Bounds from concavity in the spinless t–V model on the triangular tube at n = 1/2

Spinless fermions move on an infinite one-dimensional lattice with sites A, B and C in each cell. Each cell's bonds, with the far end's cell offset in brackets, are of two types:
  α (legs): A–A(1), B–B(1), C–C(1)
  β (rungs): A–B, A–C, B–C
Each site has four bonds.

  H = Σ_bonds [−t T_ij + V q_i q_j],

with T_ij = c†_i c_j + h.c. and q_i = n_i − ½. Here t = 1 and V = 3. There are n = 1/2 fermions per site, or 3/2 per cell, and e is the ground-state energy per site. What do energy bounds at other values of V prove about w = ⟨∂H/∂V⟩ per site, in any ground state at V = 3?

Bounds on e and w are rounded outwards (lower ones down, upper ones up), and a tiny safety margin can shift even round values. Gaps come from the printed numbers.

Here w = ⟨q_i q_j on α bonds⟩ + ⟨q_i q_j on β bonds⟩, averaged over equivalent terms. The ground state at V = 3 is a trial state at any other V, so e(V) ≤ e(3) + (V − 3)w. A lower bound at a larger V therefore limits w from below, and one at a smaller V from above.

Lower bounds come from Anderson's argument. In a symmetry-averaged state equivalent terms have equal means, so one cell of H − μ Σ q_i has the same mean as any cluster operator h with the same total coefficient for each type of term. That mean is at least the lowest level of h over all particle numbers. All sites are equivalent. The coefficients are optimized on the sites A0 B0 A1 B1 C1 A2, and then on A0 B0 C0 A1 B1 C1 A2 B2 C2 A3 B3 C3 A4, in 2 s a point. Sites are named by position, so B1 is site B of cell 1. Upper bounds are from matrix-product states of bond dimension up to 56. The gap between the two is given relative to the energy that the upper bound gains over uncorrelated sites, filled at random. These have energy 0.

At V = 3, with sites numbered from 1 as listed, the coefficients on six sites, at μ = 0.01, round to
  h = −1.51 T_13 − 0.14 T_24 − 1.35 T_36 − 0.55 T_12 − 1.39 T_34 − 1.01 T_35 − 0.05 T_45 + 4.4 q_1 q_3 + 0.91 q_2 q_4 + 3.69 q_3 q_6 − 0.67 q_1 q_2 + 3.68 q_3 q_4 + 3.62 q_3 q_5 + 2.37 q_4 q_5 + 0.02 q_1 − 0.03 q_2 + 0.01 q_3 − 0.08 q_4 − 0.03 q_5 + 0.08 q_6.
With 0, 1, 2, … fermions the lowest levels are about 4.51, −4.31, −4.609, −4.604, −4.600, −4.34, 4.48. The proved minimum gives e ≥ −4.6088/3 ≥ −1.537. A separate certificate, not shown, has less rounded coefficients, and its own minimum over all particle numbers gives −1.535.

At V = 6, the coefficients on six sites, at μ = 0.03, round to
  h = −1.35 T_13 − 0.05 T_24 − 1.6 T_36 − 0.58 T_12 − 1.33 T_34 − 1.08 T_35 − 0.01 T_45 + 10.04 q_1 q_3 + 1.19 q_2 q_4 + 6.77 q_3 q_6 − 0.66 q_1 q_2 + 6.77 q_3 q_4 + 6.39 q_3 q_5 + 5.5 q_4 q_5 + 0.02 q_1 − 0.06 q_2 + 0.02 q_3 − 0.07 q_4 − 0.01 q_5 + 0.01 q_6.
The levels are about 9.04, −6.61, −7.001, −7.006, −7.011, −6.74, 8.95. The proved minimum gives e ≥ −7.0109/3 ≥ −2.337. A separate certificate with less rounded coefficients gives −2.336.

The table's other lower bounds, including all those on 13 sites, come from separate certificates that are not shown. Unless stated otherwise, what follows uses the better lower bound in each row.
V | lower bound, 6 sites | lower bound, 13 sites | upper bound | gap
0 | −1.001 | −0.838 | – | –
0.75 | −1.098 | −0.925 | – | –
1.5 | −1.217 | −1.041 | −0.955 | 9.0%
2.25 | −1.366 | −1.190 | – | –
3 | −1.535 | −1.369 | −1.307 | 4.7%
4.5 | −1.916 | −1.778 | – | –
6 | −2.336 | −2.220 | −2.175 | 2.1%
9 | −3.237 | −3.150 | – | –
12 | −4.181 | −4.111 | – | –

The chords from V = 3 are:
  to 0: w ≤ (−1.307 + 0.838)/3 ≤ −0.156
  to 0.75: w ≤ (−1.307 + 0.925)/2.25 ≤ −0.169
  to 1.5: w ≤ (−1.307 + 1.041)/1.5 ≤ −0.177
  to 2.25: w ≤ (−1.307 + 1.190)/0.75 ≤ −0.156
  to 4.5: w ≥ (−1.778 + 1.307)/1.5 ≥ −0.314
  to 6: w ≥ (−2.220 + 1.307)/3 ≥ −0.305
  to 9: w ≥ (−3.150 + 1.307)/6 ≥ −0.308
  to 12: w ≥ (−4.111 + 1.307)/9 ≥ −0.312
So −0.305 ≤ w ≤ −0.177, from V = 6 and 1.5. The trial state has −0.261 (uncertified). With six sites the range is −0.320 to −0.102. The short chord to 4.5 is not the best, and over so small a step the gap 0.062 amounts to 0.041 in w.

At V = 1.5 the best chords go to 4.5 and 0: w ≥ (−1.778 + 0.955)/3 ≥ −0.275 and w ≤ (−0.955 + 0.838)/1.5 ≤ −0.078, against −0.173 in the trial state.
At V = 6 the best chords go to 12 and 3: w ≥ (−4.111 + 2.175)/6 ≥ −0.323 and w ≤ (−2.175 + 1.369)/3 ≤ −0.268, against −0.307 in the trial state.
These two ranges overlap, so they do not prove that w changes at all. Concavity also fills in the table: e(3.75) is at least the average of −1.369 and −1.778, so at least −1.574, and at most −1.307 + 0.75 × (−0.177) ≤ −1.439.